An electron in a hard sphere with a square-planar field and a magnetic field

In atomic units and without spin, H = ½(p + A)² + 50(x⁴ − 6x²y² + y⁴), with A = 2(−y, x, 0), in the continuum ball r < 1, with ψ = 0 at its wall. Enclose E, the lowest level with L_z ≡ 2 mod 4 and odd parity in z. Levels are counted within that sector.

Bounds are rounded outwards (lower ones and floors down, upper ones up). Gaps come from the printed numbers.

Split off U = 50(x⁴ − 6x²y² + y⁴) + 2(x² + y²), which is at least −50 in the ball. The rest, including 2L_z, separates, and local energies bound its first levels:
level | orbital (m) | at least | with U = −50
1 | 4f (−2) | 20.41 | −29.59
2 | 4f (2) | 28.41 | −21.59
3 | 6h (−2) | 39.76 | −10.24
4 | 6h (2) | 47.76 | −2.24
5 | 5f (−2) | 50.25 | 0.25
6 | 8k (−6) | 55.94 | 5.94
7 | 5f (2) | 58.25 | 8.25
8 | 8k (−2) | 63.94 | 13.94
9 | 8k (2) | 71.94 | 21.94
10 | 8k (6) | 79.94 | 29.94
11 | 7h (−2) | 80.06 | 30.06
12 | 10m (−6) | 84.82 | 34.82

Try f = r³(1 − r)Y(3, −2), where Y(ℓ, m) are normalized spherical harmonics with Condon–Shortley signs.
  (x⁴ − 6x²y² + y⁴)Y(3, −2) = r⁴[(8/33)Y(3, 2) − (16√11/429)Y(5, 2) + (0.022839)Y(7, 2) + (4√858/429)Y(7, −6)], and ⟨r⁴⟩ = 33/91.
  (x² + y²)Y(3, −2) = r²[(2/3)Y(3, −2) − (2√11/33)Y(5, −2)], and ⟨r²⟩ = 15/26.
With ⟨½p²⟩ = 55/2, E ≤ 27.5 − 4 + 10/13 ≤ 24.27, and the variance is 444.5. Temple's bound E ≥ ⟨H⟩ − variance/(ρ − ⟨H⟩) needs a floor ρ under level 2 but above ⟨H⟩, and −21.59 is too low.

To raise it, replace U by sU − 50(1 − s), so that every level rises with s. A floor ρ for one level then stays valid at larger s. There, each negative root of (H − ρ)v = μ(H − ρ)²v in a basis gives a floor ρ + 1/μ for one of the levels below (Lehmann). With 200 polynomials, and each s chosen beforehand from their Ritz values:
s | floor used | new floors, from level 1 | seconds, given the matrices
0.05 | 34.82 for level 12 | −27.06, −19.06, −7.71, 0.29, 2.77, 8.49, 10.78, 16.46, 24.47, 32.49, 32.58 | 0.09
0.2 | 32.49 for level 10 | −19.54, −11.44, −0.22, 7.88, 10.27, 16.19, 18.37, 23.97, 32.08 | 0.02
0.35 | 32.08 for level 9 | −12.11, −3.81, 7.17, 15.46, 17.68, 23.93, 25.98, 31.37 | 0.01
0.45 | 31.37 for level 8 | −7.20, 1.29, 12.03, 20.51, 22.58, 29.09, 31.07 | 0.01
0.55 | 29.09 for level 6 | −2.33, 6.39, 16.85, 25.55, 27.46 | 0.01
0.7 | 25.55 for level 4 | 4.90, 14.06, 23.99 | 0.01
0.85 | 23.99 for level 3 | 12.05, 21.72 | 0.01
With ρ = 21.72 as the floor for level 2, the single function f still gives nothing. Four orthogonal functions, each normalized, do better:
function | row of H | row of H² | coefficient
r³(1 − r)Y(3, 2) | 32.27, 4.40, 2.29, 0 | 1485.8, 316.7, 372.3, 53.5 | −3
r³(1 − r)Y(3, −2) | 4.40, 24.27, 11.68, 5.64 | 316.7, 1033.5, 2062.3, 646.1 | 20
r³(1 − r)(r − 3/4)Y(3, −2) | 2.29, 11.68, 63.83, 4.69 | 372.3, 2062.3, 8239.4, 996.4 | −5
r⁷(1 − r)Y(7, −6) | 0, 5.64, 4.69, 74.70 | 53.5, 646.1, 996.4, 10906.0 | −1
That mixture has ⟨H⟩ ≈ 8694.88/435 ≈ 19.99, ⟨H²⟩ ≈ 188809.2/435 ≈ 434.0 and variance 34.4, so 0 ≤ E ≤ 20.

Lehmann's lower bound is Temple's for the best mixture. Here it and Ritz's upper bound use polynomials in r, x, y and z that vanish at the wall, and Δ ≈ 10.3 is the distance to level 2.
degree | functions | Lehmann from 21.72 | Ritz | gap/Δ | seconds, given the matrices
4 | 2 | no bound | 22.33 | – | 0.004
5 | 4 | 5 | 20 | 1.5 | 0.004
6 | 8 | 7 | 20 | 1.3 | 0.004
7 | 12 | 8 | 20 | 1.2 | 0.004
8 | 20 | 12.2 | 19.4 | 0.70 | 0.004
10 | 40 | 18.72 | 19.15 | 0.042 | 0.005
12 | 70 | 18.85 | 19.14 | 0.028 | 0.007
14 | 112 | 19.1242 | 19.1297 | 5.3e-4 | 0.01
17 | 200 | 19.12903 | 19.12957 | 5.2e-5 | 0.03
The first floor, −21.59, is below E itself.

The best function has ⟨x⁴ − 6x²y² + y⁴⟩ ≈ −0.0768 (f has 0) and ⟨x² + y²⟩ ≈ 0.357 (f has 0.385), and its largest weights are 0.8635 on Y(3, −2), 0.1127 on Y(3, 2), 0.0137 on Y(7, −6), 0.0051 on Y(5, 2) and 0.0035 on Y(5, −2) (uncertified).

Scaling the applied fields:
factor | steps in s | level 2's floor before | after | lower | upper
0.1 | 1 | 19.81 | 24.92 | 23.9011 | 23.9012
0.3 | 1 | 10.61 | 25.94 | 22.8668 | 22.8669
0.7 | 7 | −7.79 | 27.95 | 20.7631 | 20.7633
1 | 7 | −21.59 | 21.72 | 19.1290 | 19.1296
At factor 1.3 no bound was found.